Raising a lower bound a few Pauli strings at a time: 8 electrons in 6 orbitals of sulfine with its S–O bond stretched to 1.75 Å

Sulfine (CH₂OS, SMILES C=S=O), with its S–O bond stretched from 1.46 to 1.75 Å. Bond lengths in Å: C–S 1.63. We keep 8 electrons in 6 delocalized RHF/6-31G* orbitals, named by their main parts, and freeze the other 24. Filled in the mean field: 1 = σ(C–S) + sp(S) + σ(S–O), 2 = σ(C–S) − sp(S) − σ(S–O), 3 = sp(S) − σ(S–O), 4 = π(C–S). Empty: 5 = π*(C–S), 6 = σ*(C–S).

We keep only the states in which each of the orbital pairs (1, 6) and (4, 5) holds one up and one down electron. Orbitals 2 and 3 stay full. Each electron is then a qubit, which is 0 in the first orbital of its pair and 1 in the second. Qubits 1 and 2 are the pairs' up electrons, and 3 and 4 their down electrons. Leaving out states can only raise the energy, so a lower bound for these qubits is not one for the whole active space. In Pauli strings, with rounded coefficients in millihartree and without its constant or any very small terms, H is defined as the average of this sum and its image under the exchange of qubits 1 ↔ 3 and 2 ↔ 4:
104 X1 − 1142 Z1 + 135 X2 − 286 Z2 + 59 X1X2 − 21 X1Z2 − 12 Y1Y2 − 30 Z1X2 − 3 Z1Z2 + 73 X1X3 − 47 X1Z3 + 15 Z1Z3 + 110 X1X4 − 36 X1Z4 − 54 Z1X4 + 18 Z1Z4 + 115 X2X4 − 51 X2Z4 + 12 Z2Z4

E₀ is the lowest eigenvalue of this H. Its energy is linear in the moments, the expectation values of Pauli strings. As H is real, we can take the state to be real, so that strings with an odd number of Y's have moment zero. We also average the state over the exchange, so that a string and its image have the same moment. Minimizing ⟨H⟩ over all values of the moments that meet a chosen set of necessary conditions is a semidefinite program, and gives a lower bound (the moment or sum-of-squares hierarchy, or bootstrap).

The conditions that we impose are:
- Box bounds: every moment is within ±1.
- The square O†O has ⟨O†O⟩ ≥ 0 for every real combination O of the operators in a chosen basis, so that their moment matrix ⟨A†B⟩ is positive semidefinite. The basis can hold 1 and any string, times i if it has an odd number of Y's. Products follow from X² = Y² = Z² = 1, XY = iZ, YZ = iX and ZX = iY. A moment enters the program when it first appears in H or in a condition, so a larger basis can bring new unknowns. So we test a candidate on the known part of its matrix, leaving out the operators whose products with it are new moments.

This H is small enough to diagonalize, so we do that first. To make a trial state, we take the main kets of the exact lowest state, and optimize and round their amplitudes. This trial state, which we don't normalize, gives an upper bound. Its kets give the qubits in order, with Z = 1 on 0 and Z = −1 on 1.
ψ = 500|0000⟩ − 102|0101⟩ − 17|0110⟩ − 17|1001⟩ − 15|1010⟩ + 14|0100⟩ + 14|0001⟩ − 6|1100⟩ − 6|0011⟩ + 4|1111⟩ + 3|1101⟩ + 3|0111⟩
Its energy is U ≈ −1416.347, and its correlation energy, counted from its first ket, is 30. By the gap we mean U minus the lower bound, and by a gain or loss a rise or fall of the lower bound. We also use E₀ to judge our progress and decide when to stop.

We start with these operators in the basis:
Basis: 1
The bound is then −2323.

At each step we look for single operators or small groups that would rule out the current minimizer, and shortlist them, mainly by cheap estimates that use ψ. We try each candidate by solving again, and keep the one that raises the bound most per operator. Those that we show or work through are picked afterwards: the winner, and a sample that favours large gains and violations. Choices are made before rounding, and ties or very near ties are broken arbitrarily. Gains, losses and computed bounds follow from the rounded gaps, so a very small gain or loss shows as zero. Moments, matrix entries, weights and other diagnostics are each rounded from unrounded values, so they can disagree in the last digits, or show as zero when small. Numbers are computed in floating point unless they are called proved. Proved bounds are rounded outwards, and the windows between them come from the printed numbers, as do percentages. By the minimizer we mean the optimal moments, taken near their analytic centre if they aren't unique.

The dual solution is a certificate: it writes ⟨H⟩ as the bound plus nonnegative terms, such as weighted squares. A term's slack is its value in ψ, so the slacks add up to the gap and show where the bound, or ψ, falls short. In a tight certificate, an operator's square can therefore have a large weight only if the operator nearly annihilates ψ. A certificate's split into squares isn't unique, so squares that we quote in different places can come from different splits.

Step 1. The gap is 907. We try 23 candidates, and show 14.
(a) The minimizer has ⟨X1Z3⟩ = 1 (0.00 in ψ; coefficient −47 in ⟨H⟩, counting every term with this moment), ⟨Z1X2⟩ = 1 (0.04 in ψ; coefficient −30 in ⟨H⟩) and ⟨X1X4⟩ = −1 (−0.06 in ψ; coefficient 110 in ⟨H⟩). For O = Z1 − X2 − X3,
⟨O†O⟩ = 3 − 2⟨Z1X2⟩ − 2⟨X1Z3⟩ + 2⟨X1X4⟩ = 3.00 − 2.00 − 2.00 − 2.00 = −3.00, against 2.8 in ψ.
Adding Z1, X2 and X3 would constrain ⟨X2⟩, ⟨X1⟩, ⟨X1X4⟩, ⟨X1Z3⟩ and 2 more, whose box-bound terms have slack 141 + 104 + 103 + 47 + 34 = 429. They gain 268, though none of them helps alone.
(b) The minimizer has ⟨X2⟩ = −1 (0.04 in ψ; coefficient 135 in ⟨H⟩), ⟨X1⟩ = −1 (0.00 in ψ; coefficient 104 in ⟨H⟩), ⟨Z1⟩ = 1, ⟨X1X2⟩ = −1 and ⟨Z1X4⟩ = 1. For O = X1 + X2 − Z3 + 1,
⟨O†O⟩ = 4 + 2⟨X1X2⟩ − 2⟨X1Z3⟩ + 2⟨X1⟩ − 2⟨Z1X4⟩ + 2⟨X2⟩ − 2⟨Z1⟩ = 4.00 (diagonal) − 12.00 (cross terms) = −8.00, against 2.0 in ψ.
Adding X1, X2 and Z3 would constrain ⟨X2⟩, ⟨X1⟩, ⟨X1X2⟩, ⟨Z1X4⟩ and 2 more, whose box-bound terms have slack 141 + 104 + 59 + 52 + 52 = 408. They gain 298, though none of them helps alone.
Gains from other candidates: X1, X2 and X4 → 292; X1, Z3 and X4 → 268; X1 and X4 → 172; X1, X1X2 and X1Z3 → 298; X1, X1X2 and X1X4 → 292; X1, X1Z2 and X1X4 → 278; X2, X3 and Z4 → 278; X2, Z3 and X4 → 216; X2, X1X2 and X2Z3 → 298; X2, X1X2 and X2X4 → 292; X2, Z1X2 and X2X3 → 268; X2, Z1X2 and X2X4 → 216.
We keep X1, X2 and Z3. The new certificate has X1 in the square of X2 − 0.8 Z3 + 0.7 X1 + 1.76, with weight 42, and its cross terms with X1 supply all of the coefficient 104 of ⟨X1⟩ in ⟨H⟩.

In tables, O combines the new operators, and perhaps some already in the basis, so that its square has a negative average at the minimizer.

Step 2. The gap is 609. We try 50 candidates, and show 8.
Terms with most slack, taking at most one from each block: the square of X2 − 0.74 Z3 + 0.7 X1 + 1.71 with weight 42 has 105; 110(1 + ⟨X1X4⟩) has 103.
The off-diagonal moments that lower the minimizer's energy most, relative to ψ, are ⟨X2⟩ = −0.75 (0.04 in ψ; coefficient 135 in ⟨H⟩), ⟨X1X4⟩ = −1 (−0.06 in ψ; coefficient 110 in ⟨H⟩), ⟨X2X4⟩ = −1 (−0.39 in ψ; coefficient 115 in ⟨H⟩) and ⟨X1X3⟩ = −1 (−0.06 in ψ; coefficient 73 in ⟨H⟩).
The minimizer has ⟨X1Z4⟩ = 1 (0.00 in ψ; coefficient −36 in ⟨H⟩) and ⟨Z1⟩ = 1.00. For O = Z3 − 0.7 iZ2Y3 − 0.7,
⟨O†O⟩ = 1.98 − 1.4⟨X1Z4⟩ − 1.4⟨Z1⟩ = 1.98 − 1.40 − 1.40 = −0.82, against 0.58 in ψ.
Adding iZ2Y3 would bring in the new moment ⟨Y1Y4⟩, and constrain ⟨X1Z4⟩, whose box-bound term has slack 36. It gains 35.
Other candidates:
add | O | ⟨O†O⟩ | in ψ | gain
Z2 | Z2 + Z3 − 1 | −3.0 | 1.0 | 87
Z2, X4 | Z2 + Z3 − 0.9 X4 − 0.9 | −6.8 | 1.9 | 269
X4 | Z3 − 0.9 X4 − 0.9 | −2.2 | 0.82 | 156
Z4 | Z4 − 0.9 X2 − 0.9 Z3 | −2.2 | 0.93 | 120
Z2X4 | Z2X4 − 0.7 X2 − 1.2 | −0.73 | 2.8 | 9
X1X2X3 | X1X2X3 + 0.8 X1 + 0.8 X2 | −1.4 | 2.1 | 85
X1X2Z3 | X1 + X2 + Z3 + X1X2Z3 | −1.8 | 4.1 | 16
We keep X4. The new certificate has X4 in the square of X4 + 0.68 X2 + 0.65 X1 + 0.41 + …, with weight 85, and its cross terms with X4 supply 70 of the coefficient 135 of ⟨X2⟩ in ⟨H⟩.

Step 3. The gap is 453. We try 50 candidates, and show 13.
(a) The minimizer has ⟨Z1Z4⟩ = −1 (0.92 in ψ), ⟨Z1⟩ = 1.00 and ⟨Z2⟩ = 1. For O = Z2 + Z3 − 1,
⟨O†O⟩ = 3 + 2⟨Z1Z4⟩ − 2⟨Z2⟩ − 2⟨Z1⟩ = 3.00 − 2.00 − 2.00 − 2.00 = −3.00, against 1.0 in ψ.
Adding Z2 would constrain ⟨X2Z4⟩, ⟨Z1Z4⟩, ⟨Z2⟩ and ⟨X1Z2⟩, whose box-bound terms have slack 48 + 34 + 24 + 21 = 127. It gains 113.
(b) The minimizer has ⟨X1Z4⟩ = 1 (0.00 in ψ; coefficient −36 in ⟨H⟩), ⟨X1Z3⟩ = −0.84 (0.00 in ψ; coefficient −47 in ⟨H⟩) and ⟨Z1Z2⟩ = 1. For O = X1Z3Z4 − 0.9 X1 − 0.9 Z3,
⟨O†O⟩ = 2.62 − 1.8⟨Z1Z2⟩ − 1.8⟨X1Z4⟩ + 1.62⟨X1Z3⟩ = 2.62 − 1.80 − 1.80 − 1.36 = −2.34, against 1.0 in ψ.
Adding X1Z3Z4 would bring in the new moments ⟨Z1Z2X3⟩ and ⟨X1X2Z3Z4⟩, and constrain ⟨X1Z4⟩, whose box-bound term has slack 36. It gains 6. The new minimizer satisfies this square mainly by moving ⟨Z1Z2⟩ from 1 to −0.74.
Gains from other candidates: iY1 and X1Z4 → 150; X3 and Z4 → 139; iY4 → 106; Z4 → 96; iX1Y2 → 19; iY1Z2 → 13; X1X3 → 82; iZ2Y3 → 36; iX3Y4 → 32; X1Z2X4 → 31; X1Z3X4 → 13.
We keep Z2. To see why Z2 and the constant go together, note that Z2|0000⟩ = |0000⟩. So this ket of ψ is annihilated by Z2 − 1. Its square averages to 0.17 in ψ, against 1.0 for Z2 alone. The new certificate has Z2 in the square of Z2 − 0.19 X4 − 0.08 X1 − 1.08 + …, with weight 132, and its cross terms with Z2 supply all of the coefficient −21 of ⟨X1Z2⟩ in ⟨H⟩.

Step 4. The gap is 340. We try 50 candidates, and show 8.
Terms with most slack: the square of X4 + 0.67 X1 + 0.59 X2 + 0.76 + … with weight 88 has 118; 73(1 + ⟨X1X3⟩) has 69.
Off the diagonal, the energy is lowered most by ⟨X1⟩ = −0.85 (0.00 in ψ; coefficient 104 in ⟨H⟩), ⟨X1X4⟩ = −0.71 (−0.06 in ψ; coefficient 110 in ⟨H⟩) and ⟨X1X3⟩ = −1 (−0.06 in ψ; coefficient 73 in ⟨H⟩).
The minimizer has ⟨X2X4⟩ = −0.89 (−0.39 in ψ; coefficient 115 in ⟨H⟩) and ⟨Z2⟩ = 0.97. For O = X4 + 0.7 X2 + 0.7 iY4,
⟨O†O⟩ = 1.98 + 1.4⟨X2X4⟩ − 1.4⟨Z2⟩ = 1.98 − 1.25 − 1.36 = −0.63, against 0.16 in ψ.
Adding iY4 gains 101.
Other candidates:
add | O | ⟨O†O⟩ | in ψ | gain
Z1 | Z1 + Z3 − 1 | −3.0 | 1.0 | 58
X3 | Z2 − X3 − 1 | −2.6 | 1.2 | 61
Z4 | Z2 − Z3 + Z4 | −2.9 | 1.3 | 79
X1Z4 | X1 − X1Z4 + 1 | −2.6 | 1.2 | 81
X2Z4 | X2 + 0.7 X4 − 0.7 X2Z4 | −0.62 | 0.16 | 40
iY2X4 | Z2 + 0.7 iY2X4 − 0.7 | −0.62 | 0.16 | 52
iZ3Y4 | X4 + 0.7 X2 + 0.7 iZ3Y4 | −0.66 | 0.16 | 3
We keep iY4. Note that iY4|0000⟩ = −X4|0000⟩. So this ket of ψ is annihilated by iY4 + X4. Its square averages to 0.17 in ψ, against 1.0 for iY4 alone. The new certificate has iY4 in the square of X4 + 0.9 iY4 + 0.39 X2 + 0.38 X1 + …, with weight 146.

Step 5. The gap is 239.2. We try 50 candidates, and show 8.
(a) The minimizer has ⟨X1Z4⟩ = 1 (0.00 in ψ; coefficient −36 in ⟨H⟩), ⟨X1Z3⟩ = −0.97 (0.00 in ψ; coefficient −47 in ⟨H⟩) and ⟨Z1Z2⟩ = 1. For O = X1 + Z3 − Z4,
⟨O†O⟩ = 3 + 2⟨X1Z3⟩ − 2⟨X1Z4⟩ − 2⟨Z1Z2⟩ = 3.00 − 1.94 − 2.00 − 2.00 = −2.94, against 1.2 in ψ.
Adding Z4 would constrain ⟨X1Z4⟩, ⟨Z2Z4⟩ and ⟨Z1Z2⟩, whose box-bound terms have slack 36 + 24 + 0 = 60. It gains 89.4.
(b) The minimizer has ⟨X1⟩ = −0.96 (0.00 in ψ; coefficient 104 in ⟨H⟩) and ⟨X1X3⟩ = −1 (−0.06 in ψ; coefficient 73 in ⟨H⟩). For O = X1 + X3 + 1,
⟨O†O⟩ = 3 + 2⟨X1X3⟩ + 4⟨X1⟩ = 3.00 − 2.00 − 3.84 = −2.84, against 2.9 in ψ.
Adding X3 would constrain ⟨X1X3⟩ and ⟨X1Z4⟩, whose box-bound terms have slack 69 + 36 = 105. It gains 78.9.
Gains from other candidates: X1X3 → 83.9; X1X4 and iX1Y4 → 67.2; iY2X3 → 15.1; iX3Y4 → 12.8; Z1X2Z3 → 9.4; Z1Z2X3 → 20.2.
We keep Z4. Note that Z4|0000⟩ = |0000⟩. So this ket of ψ is annihilated by Z4 − 1. Its square averages to 0.17 in ψ, against 1.0 for Z4 alone. The new certificate has Z4 in the square of X4 + 0.95 iY4 + 0.59 X1 − 0.34 Z4 + 0.48 + …, with weight 91, and its cross terms with Z4 supply all of the coefficient −36 of ⟨X1Z4⟩ in ⟨H⟩.

Step 6. The gap is 149.8. We try 50 candidates, and show 8.
Terms with most slack: 73(1 + ⟨X1X3⟩) has 69; the square of X4 + 0.95 iY4 − 0.65 Z3 + 1.24 + … with weight 81 has 32; 15(1 + ⟨Z1Z3⟩) has 30.
Off the diagonal, the energy is lowered most by ⟨X1⟩ = −0.73 (0.00 in ψ; coefficient 104 in ⟨H⟩), ⟨X1X3⟩ = −1 (−0.06 in ψ; coefficient 73 in ⟨H⟩), ⟨X1X2⟩ = −0.49 (−0.01 in ψ; coefficient 59 in ⟨H⟩) and ⟨X1X4⟩ = −0.18 (−0.06 in ψ; coefficient 110 in ⟨H⟩).
add | O | ⟨O†O⟩ | in ψ | gain
Z1 | Z1 + Z3 − 1 | −3.0 | 1.0 | 33.4
X3, iY3, Z1X3 | X3 + iY3 − Z1X3 | −3.0 | 1.0 | 143.9
X1X3 | X1X3 + 0.9 X1 + 1 | −1.8 | 2.7 | 71.7
iX1Y3 | Z3 + 0.7 iX1Y3 − 0.7 | −0.82 | 0.50 | 70.6
Z1Z3 | Z3 − Z1Z3 − 1 | −3.0 | 1.0 | 32.9
X2X4 | X4 + 0.7 Z2 + 0.7 iY4 + 0.6 X2 − 0.5 X2X4 − 1.1 | −0.28 | 0.14 | 1.6
X1X2X3 | X2 + 0.9 X1X2X3 + 0.5 X1 | −0.39 | 1.9 | 5.4
Z1Z3Z4 | Z3 − Z4 − Z1Z3Z4 | −2.5 | 1.3 | 24.8
We keep X1X3.

Step 7. The gap is 78.1. We try 51 candidates, and show 7.
Terms with most slack: the square of X4 + 0.94 iY4 + 0.62 X1 + 1.16 + … with weight 83 has 32; 15(1 + ⟨Z1Z3⟩) has 30.
(a) The minimizer has ⟨Z1Z3⟩ = −1 (0.99 in ψ) and ⟨Z1⟩ = 1.00. For O = Z1 + Z3 − 1,
⟨O†O⟩ = 3 + 2⟨Z1Z3⟩ − 4⟨Z1⟩ = 3.00 − 2.00 − 4.00 = −3.00, against 1.0 in ψ.
Adding Z1 would constrain ⟨Z1Z3⟩, whose box-bound term has slack 30. It gains 32.3.
(b) The minimizer has ⟨X1X2⟩ = −0.50 (−0.01 in ψ; coefficient 59 in ⟨H⟩). For O = X2 − 0.9 Z1X2 + 0.4 X1,
⟨O†O⟩ = 1.97 − 1.8⟨Z1⟩ + 0.8⟨X1X2⟩ = 1.97 − 1.80 − 0.40 = −0.23, against 0.17 in ψ.
Adding Z1X2 would bring in the new moments ⟨Z1X2Z3⟩, ⟨Z1X2X4⟩ and ⟨Z1X2Z4⟩. It gains 2.1.
Gains from other candidates: X1Z2 → 2.7; Y1Y3 → 1.5; Z1Z3 → 31.6; iY2Z3 → 1.6; iY3X4 → 11.2.
We keep Z1. Note that Z1|0000⟩ = |0000⟩. So this ket of ψ is annihilated by Z1 − 1. Its square averages to 0.009 in ψ, against 1.0 for Z1 alone. The new certificate has Z1 in the square of Z1 − 0.07 X1X3 − 0.06 X4 − 0.96 + …, with weight 235, and its cross terms with Z1 supply −27 of the coefficient −54 of ⟨Z1X4⟩ in ⟨H⟩.

Step 8. The gap is 45.8. We try 51 candidates, and show 6.
Terms with most slack: the square of X4 + 0.91 iY4 + 0.59 X1 + 1.04 + … with weight 86 has 30; 12(1 − ⟨Y1Y2⟩) has 12.
Off the diagonal, the energy is lowered most by ⟨X1X2⟩ = −0.55 (−0.01 in ψ; coefficient 59 in ⟨H⟩), ⟨Y1Y2⟩ = 1 (0.04 in ψ; coefficient −12 in ⟨H⟩) and ⟨X1Z4⟩ = 0.24 (0.00 in ψ; coefficient −36 in ⟨H⟩).
add | O | ⟨O†O⟩ | in ψ | gain
iY1 | X1 + 0.9 iY1 + 0.5 X2 | −0.29 | 0.26 | 25.1
iY1Z3 | X1 + 0.9 iY1Z3 + 0.5 X2 | −0.29 | 0.26 | 22.4
X2X4 | X4 + 0.9 Z2 + 0.9 iY4 − 0.4 X2X4 + 0.3 X2 − 0.9 | −0.13 | 0.057 | 0.8
Z2X4 | Z2 + X4 − Z2X4 − 1 | −0.15 | 0.43 | 1.2
iX3Y4 | Z3 − 0.7 Z1 + 0.7 iX3Y4 | −0.82 | 0.53 | 15.3
iY3Z4 | X4 + 0.7 iY4 − 0.7 iY3Z4 | −0.69 | 0.64 | 13.7
We keep iY1. Note that iY1|0000⟩ = −X1|0000⟩. So this ket of ψ is annihilated by iY1 + X1. Its square averages to 0.009 in ψ, against 1.0 for iY1 alone. The new certificate has iY1 in the square of X1 + 0.99 iY1 + 0.08 X1X3 + 0.69 + …, with weight 283, and its cross terms with iY1 supply −43 of the coefficient −47 of ⟨X1Z3⟩ in ⟨H⟩.

Step 9. The gap is 20.73. We try 50 candidates, and show 6.
Terms with most slack: 12(1 − ⟨Y1Y2⟩) has 12; the square of X1 + 0.96 iY1 − 0.85 Z1 + 1.07 + … with weight 207 has 5.
Off the diagonal, the energy is lowered most by ⟨Y1Y2⟩ = 1 (0.04 in ψ; coefficient −12 in ⟨H⟩), ⟨X1X4⟩ = −0.11 (−0.06 in ψ; coefficient 110 in ⟨H⟩) and ⟨X1X3⟩ = −0.13 (−0.06 in ψ; coefficient 73 in ⟨H⟩).
add | O | ⟨O†O⟩ | in ψ | gain
iY2 | iY1 + 0.7 X1 − 0.7 iY2 | −0.81 | 0.53 | 11.00
iY3 | iY4 − 0.7 iY3 + 0.7 X4 | −0.68 | 0.64 | 11.65
iX1Y2 | Z1 − 0.7 Z3 + 0.7 iX1Y2 | −0.82 | 0.53 | 11.87
iZ1Y2 | X1 + 0.7 iY1 − 0.7 iZ1Y2 | −0.81 | 0.53 | 11.01
Y3Y4 | Z3 + Y3Y4 − 1.4 | −1.6 | 1.1 | 11.82
Y1Y2Z3 | Z3 − 0.7 Z1 − 0.7 Y1Y2Z3 | −0.82 | 0.53 | 11.39
We keep iX1Y2.

Steps 10 to 15, showing only what we keep:
step | gap | add | O | ⟨O†O⟩ | in ψ | gain
10 | 8.86 | X3 | X1 + iY1 + 0.1 X3 − 0.1 iY4 | −0.014 | 0.0029 | 4.47
11 | 4.39 | X2X4 | Z2 + Z4 − 0.8 X2X4 − 1.9 | −0.68 | 0.094 | 3.45
12 | 0.937 | X1X4 | Z1 + 0.1 iX1Y2 − 0.1 X1X4 − 0.06 X1X3 − 1 | −0.0042 | 0.0057 | 0.639
13 | 0.298 | iY1Z4 | iY1 + 0.92 X1 − 0.08 iY1Z4 − 0.07 iY4 + 0.06 X3 | −0.00066 | 0.0014 | 0.143
14 | 0.155 | iX1Y3 | X1X3 + iX1Y3 − 0.6 iY1Z4 + 0.5 iY1 | −0.083 | 0.075 | 0.069
15 | 0.086 | X1Z4 | X1X3 + iX1Y3 − 0.8 X1Z4 − 0.8 iY1Z4 − 0.1 iX1Y2 | −0.010 | 0.011 | 0.031

With 17 operators added, the bound is −1416.402 and the gap is 0.055. We stop here, because little is left to gain in this way.

Putting every allowed operator into the basis would leave a gap of 0.016.

For a proof in whole numbers, we take the conditions that we chose, and leave out operators or split blocks wherever that loses little. We then search for whole numbers near their sum-of-squares certificate for 40⟨H⟩, by lattice reduction and simulated annealing, having found nothing good enough for 20⟨H⟩. Each Gram matrix W below is given by its lower triangle. It is positive semidefinite, since in Gaussian elimination every pivot is positive, and so Σ W_AB ⟨A†B⟩ ≥ 0.

iX1Y3: 9101
X1X3: 9054 9034
1: 202 631 8478
X1: 83 312 3876 6680
iY1: −316 −103 3490 6518 6393
Z1: 0 −367 −6681 −2803 −2503 5563
X4: −53 −2 1782 1644 1613 −761 4513
iY4: 0 32 1450 1032 1008 −554 4050 3671
X2: −37 −12 727 743 731 −331 1752 1564 685
Z3: 359 300 −245 −881 −907 300 −269 −155 −148 649
Z2: 0 21 −452 21 51 124 −610 −590 −207 −424 482
iY1Z4: −5 0 19 −49 −56 −76 −341 −292 −115 45 14 360
X1Z4: −402 −410 −249 −99 −71 179 −45 −22 0 0 0 329 355
Z4: −4 −33 −1063 −316 −264 664 −382 −357 −139 −184 249 17 42 308
X2X4: 1 0 548 −36 −68 −281 266 271 85 281 −295 0 −13 −224 216
iX1Y2: −667 −678 −314 −112 −68 240 0 0 1 −37 21 −6 38 43 −26 61
X3: −31 −15 292 470 461 −193 253 200 106 −69 −17 3 12 −30 5 −4 39
X1X4: 107 130 472 197 171 −374 76 62 31 0 −26 7 −14 −62 33 −25 14 28
Pivots: 9101, 27, 1562, 4690, 2.5, 70, 2125, 1.3, 0.47, 22, 21, 15, 0.24, 0.06, 0.14, 0.10, 0.03, 0.002

Subtract the averages of all these from 40⟨H⟩. For example, these coefficients of 40⟨H⟩ split as follows:
⟨X2⟩: 5400 = 5400 (Gram matrices)
⟨Z1X2⟩: −1200 = −1200 (Gram matrices)
⟨X1X3⟩: 2920 = 2920 (Gram matrices)
⟨X1X4⟩: 4400 = 4400 (Gram matrices)
⟨Z1X4⟩: −2160 = −2160 (Gram matrices)
⟨X2X4⟩: 4600 = 4600 (Gram matrices)
⟨X2Z4⟩: −2040 = −2040 (Gram matrices)
The remainder is −56616 − 26⟨Z1⟩ − 18⟨Z2Z4⟩, which by the box bounds is at least −56660.
So E₀ ≥ −56660/40. The computed bound was −1416.402, so this shorter proof gives up 0.098.

With the trial state, we have proved −1416.500 ≤ E₀ ≤ −1416.346, a window of 0.154, or 0.51% of ψ's correlation energy. Our earlier diagonalization gave E₀ ≈ −1416.363, so the lower bound is off by 0.137 and the upper by 0.017.